A particle in a wavy disc with the harmonics 1 and 4

A hard wall follows (0.8ρ cos t, ρ sin t), with ρ = 1 + 0.2 cos t + 0.05 cos 4t. Bound the lowest eigenvalue λ of the continuum −∇² inside.

Bounds, including those on the sums u and v, are rounded outwards (lower ones down, upper ones up). Percentages come from the printed bounds.

The area is 0.817π, so Faber–Krahn gives λ ≥ 7.078. In polar coordinates, these two sums solve −∇²ψ = k²ψ exactly, for k = 2.68 and 2.74:

u = J₀(2.68r) + 0.51 J₁(2.68r) cos θ − 0.25 J₂(2.68r) cos 2θ − 0.19 J₃(2.68r) cos 3θ + 1.1 J₄(2.68r) cos 4θ − 1.1 J₅(2.68r) cos 5θ
v = J₀(2.74r) + 0.53 J₁(2.74r) cos θ − 0.18 J₂(2.74r) cos 2θ − 0.23 J₃(2.74r) cos 3θ + J₄(2.74r) cos 4θ − 0.92 J₅(2.74r) cos 5θ

Along the part of the wall that symmetry doesn't repeat, with each term rounded to four decimals and left out if that gives zero:

t | r, θ | u on the wall | v on the wall
0° | 1.000, 0.0° | −0.1336 + 0.2283 − 0.1169 − 0.0476 + 0.1020 − 0.0292 = 0.0030 | −0.1599 + 0.2274 − 0.0852 − 0.0602 + 0.0996 − 0.0269 = −0.0052
15° | 0.993, 18.5° | −0.1248 + 0.2193 − 0.0929 − 0.0265 + 0.0273 + 0.0013 = 0.0037 | −0.1513 + 0.2188 − 0.0677 − 0.0335 + 0.0267 + 0.0012 = −0.0058
30° | 0.981, 35.8° | −0.1104 + 0.1913 − 0.0364 + 0.0137 − 0.0768 + 0.0268 = 0.0082 | −0.1371 + 0.1914 − 0.0266 + 0.0174 − 0.0750 + 0.0247 = −0.0052
45° | 0.988, 51.3° | −0.1194 + 0.1456 + 0.0255 + 0.0417 − 0.0887 + 0.0064 = 0.0111 | −0.1460 + 0.1454 + 0.0186 + 0.0528 − 0.0867 + 0.0059 = −0.0100
60° | 1.025, 65.2° | −0.1634 + 0.0912 + 0.0768 + 0.0481 − 0.0176 − 0.0270 = 0.0081 | −0.1890 + 0.0903 + 0.0558 + 0.0608 − 0.0172 − 0.0248 = −0.0241
75° | 1.064, 77.9° | −0.2054 + 0.0420 + 0.1096 + 0.0317 + 0.0824 − 0.0332 = 0.0271 | −0.2297 + 0.0411 + 0.0794 + 0.0400 + 0.0803 − 0.0305 = −0.0194
90° | 1.050, 90.0° | −0.1907 + 0.1197 + 0.1192 = 0.0482 | −0.2156 + 0.0868 + 0.1161 = −0.0127
105° | 0.961, 102.1° | −0.0857 − 0.0510 + 0.1040 − 0.0260 + 0.0596 + 0.0213 = 0.0222 | −0.1128 − 0.0512 + 0.0760 − 0.0329 + 0.0582 + 0.0197 = −0.0430
120° | 0.835, 114.8° | 0.0899 − 0.1177 + 0.0652 − 0.0309 − 0.0088 + 0.0108 = 0.0085 | 0.0625 − 0.1205 + 0.0480 − 0.0394 − 0.0087 + 0.0100 = −0.0481
135° | 0.732, 128.7° | 0.2457 − 0.1844 + 0.0189 − 0.0210 − 0.0316 − 0.0016 = 0.0260 | 0.2203 − 0.1908 + 0.0140 − 0.0269 − 0.0311 − 0.0015 = −0.0160
150° | 0.685, 144.2° | 0.3191 − 0.2406 − 0.0248 − 0.0059 − 0.0220 − 0.0052 = 0.0206 | 0.2952 − 0.2500 − 0.0184 − 0.0076 − 0.0217 − 0.0048 = −0.0073
165° | 0.678, 161.5° | 0.3303 − 0.2813 − 0.0619 + 0.0109 + 0.0072 − 0.0002 = 0.0050 | 0.3066 − 0.2924 − 0.0460 + 0.0139 + 0.0071 − 0.0002 = −0.0110
180° | 0.680, 180.0° | 0.3270 − 0.2967 − 0.0779 + 0.0194 + 0.0267 + 0.0050 = 0.0035 | 0.3032 − 0.3083 − 0.0578 + 0.0248 + 0.0263 + 0.0046 = −0.0072

A fine grid with a bound on the second derivative proves u ≥ 0.0030 and v ≤ −0.0049 on the whole wall. As v(0) = 1, a nodal domain of v lies inside, so λ ≤ 2.74² = 7.5076. If u were negative somewhere inside, that nodal domain would have the level 2.68², and so by Faber–Krahn an area of at least 0.8051π. For r ≤ 0.15, |Jₘ(x)| ≤ (x/2)ᵐ/m! gives u ≥ J₀(0.402) − 0.108 > 0. The remaining area 0.7945π is too small. So u is positive, and by Barta λ ≥ 2.68² = 7.1824. Linear programs for the coefficients, which must leave a margin for the gaps in the grid, give:

highest order | lower | upper | gap/upper | time
0 | 5.0 | 12.6 | 60% | 0.2 s
1 | 5.24 | 8.18 | 36% | 0.4 s
2 | 6.63 | 7.95 | 17% | 0.3 s
4 | 7.10 | 7.54 | 5.8% | 0.4 s
7 | 7.297 | 7.366 | 0.94% | 0.7 s
11 | 7.319 | 7.344 | 0.34% | 1.0 s
17 | 7.3288 | 7.3344 | 0.076% | 1.5 s

The best lower bound, 7.3288, beats Faber–Krahn by 3.5%.